Twelve impenetrable particles of unequal masses

Point particles of masses 3, 2, 2, 3, 3, 3, 2, 3, 3, 3, 2 and 3 keep that order in a hard box of length 1. H = −Σ(1/mᵢ)∂ᵢ², and ψ vanishes at every contact, so this is a billiard in a 12-simplex. Bound its ground energy E, in units of π².

Bounds are rounded outwards (lower ones down, upper ones up). Percentages come from the printed bounds.

Equal masses m are free fermions with E = 650/m, and adding mass lowers E, so 650/3 ≤ E ≤ 325.

Let s₀, …, s₁₂ be the gaps. Their product φ is positive, and its local energy Hφ/φ, whose minimum is a lower bound (Barta), is 2/(3s₀s₁) + 1/(s₁s₂) + 1/(s₂s₃) + 2/(3s₃s₄) + 2/(3s₄s₅) + 2/(3s₅s₆) + 1/(s₆s₇) + 2/(3s₇s₈) + 2/(3s₈s₉) + 2/(3s₉s₁₀) + 1/(s₁₀s₁₁) + 2/(3s₁₁s₁₂). Apply AM–GM with the weights (8, 7, 7, 6, 6, 6, 8, 6, 6, 6, 7, 8)/81. The resulting monomial is least at s = (8, 15, 14, 13, 12, 12, 14, 14, 12, 12, 13, 15, 8)/162, so π²E ≥ 8×81³/(8¹⁶·12⁴⁸·13²⁶·14⁶³·15³⁰·16⁸·18³⁶·24¹⁶)^(1/81), or E ≥ 152.1.

Dropping the kinetic energy of every (k + 1)-th particle turns it into a wall that may stand anywhere. A block between walls costs e/length², and by Hölder the blocks together cost at least (Σ∛e)³. Unequal blocks are triangles and tetrahedra, certified by finite elements. Their e and all cube roots are rounded down.

k | frozen particles | blocks' masses and e | cost
1 | 1, 3, 5, 7, 9, 11 | (2) 1/2; (3) 1/3; (3) 1/3; (3) 1/3; (3) 1/3; (3) 1/3 | (0.793 + 0.693 + 0.693 + 0.693 + 0.693 + 0.693)³ ≥ 77.19
1 | 2, 4, 6, 8, 10, 12 | (3) 1/3; (2) 1/2; (3) 1/3; (2) 1/2; (3) 1/3; (2) 1/2 | (0.693 + 0.793 + 0.693 + 0.793 + 0.693 + 0.793)³ ≥ 88.59
2 | 1, 4, 7, 10 | (2, 2) 5/2; (3, 3) 5/3; (3, 3) 5/3; (2, 3) 2.062 | (1.357 + 1.185 + 1.185 + 1.272)³ ≥ 124.9
2 | 2, 5, 8, 11 | (3) 1/3; (2, 3) 2.062; (3, 2) 2.062; (3, 3) 5/3; (3) 1/3 | (0.693 + 1.272 + 1.272 + 1.185 + 0.693)³ ≥ 133.8
2 | 3, 6, 9, 12 | (3, 2) 2.062; (3, 3) 5/3; (2, 3) 2.062; (3, 2) 2.062 | (1.272 + 1.185 + 1.272 + 1.272)³ ≥ 125.0
3 | 1, 5, 9 | (2, 2, 3) 6.125; (3, 2, 3) 5.325; (3, 2, 3) 5.325 | (1.829 + 1.746 + 1.746)³ ≥ 150.6
3 | 2, 6, 10 | (3) 1/3; (2, 3, 3) 5.427; (2, 3, 3) 5.427; (2, 3) 2.062 | (0.693 + 1.757 + 1.757 + 1.272)³ ≥ 164.4
3 | 3, 7, 11 | (3, 2) 2.062; (3, 3, 3) 14/3; (3, 3, 3) 14/3; (3) 1/3 | (1.272 + 1.671 + 1.671 + 0.693)³ ≥ 149.4
3 | 4, 8, 12 | (3, 2, 2) 6.125; (3, 3, 2) 5.427; (3, 3, 2) 5.427 | (1.829 + 1.757 + 1.757)³ ≥ 152.5

Each particle moves in k of its k + 1 rows, so E ≥ 77.19 + 88.59 ≥ 165.7, E ≥ (124.9 + 133.8 + 125.0)/2 ≥ 191.8 and E ≥ (150.6 + 164.4 + 149.4 + 152.5)/3 ≥ 205.6. From above, try Πsᵃ, with a power a for each gap.

gap | adjacent Σ1/m | a | Σ(1/m)/(2a − 1) | mean s
s₀ | 1/3 | 5/4 | 2/9 | 3.5/51.5 = 0.068
s₁ | 1/3 + 1/2 = 5/6 | 3/2 | 5/12 | 4/51.5 = 0.078
s₂ | 1/2 + 1/2 = 1 | 7/4 | 2/5 | 4.5/51.5 = 0.087
s₃ | 1/2 + 1/3 = 5/6 | 3/2 | 5/12 | 4/51.5 = 0.078
s₄ | 1/3 + 1/3 = 2/3 | 3/2 | 1/3 | 4/51.5 = 0.078
s₅ | 1/3 + 1/3 = 2/3 | 3/2 | 1/3 | 4/51.5 = 0.078
s₆ | 1/3 + 1/2 = 5/6 | 3/2 | 5/12 | 4/51.5 = 0.078
s₇ | 1/2 + 1/3 = 5/6 | 3/2 | 5/12 | 4/51.5 = 0.078
s₈ | 1/3 + 1/3 = 2/3 | 3/2 | 1/3 | 4/51.5 = 0.078
s₉ | 1/3 + 1/3 = 2/3 | 3/2 | 1/3 | 4/51.5 = 0.078
s₁₀ | 1/3 + 1/2 = 5/6 | 3/2 | 5/12 | 4/51.5 = 0.078
s₁₁ | 1/2 + 1/3 = 5/6 | 3/2 | 5/12 | 4/51.5 = 0.078
s₁₂ | 1/3 | 5/4 | 2/9 | 3.5/51.5 = 0.068

With Σ(2a + 1) = 51.5 and the fourth column's sum, Dirichlet's integral gives π²E ≤ 50.5×49.5×(421/90)/4. A polynomial factor improves on it:

degree | terms | E ≤ | excess over 216.6 | time
0 | 1 | 296.2 | 37% | 10 ms
1 | 13 | 293.2 | 35% | 10 ms
2 | 91 | 273.4 | 26% | 30 ms
3 | 455 | 268.3 | 24% | 0.7 s

So 216.6 ≤ E ≤ 268.3, where the lower bound is the equal-mass one, which no later step beats. The last trial state has the mean gaps (0.060, 0.081, 0.087, 0.081, 0.076, 0.076, 0.081, 0.081, 0.076, 0.076, 0.081, 0.081, 0.060), which as rounded add up to 0.997.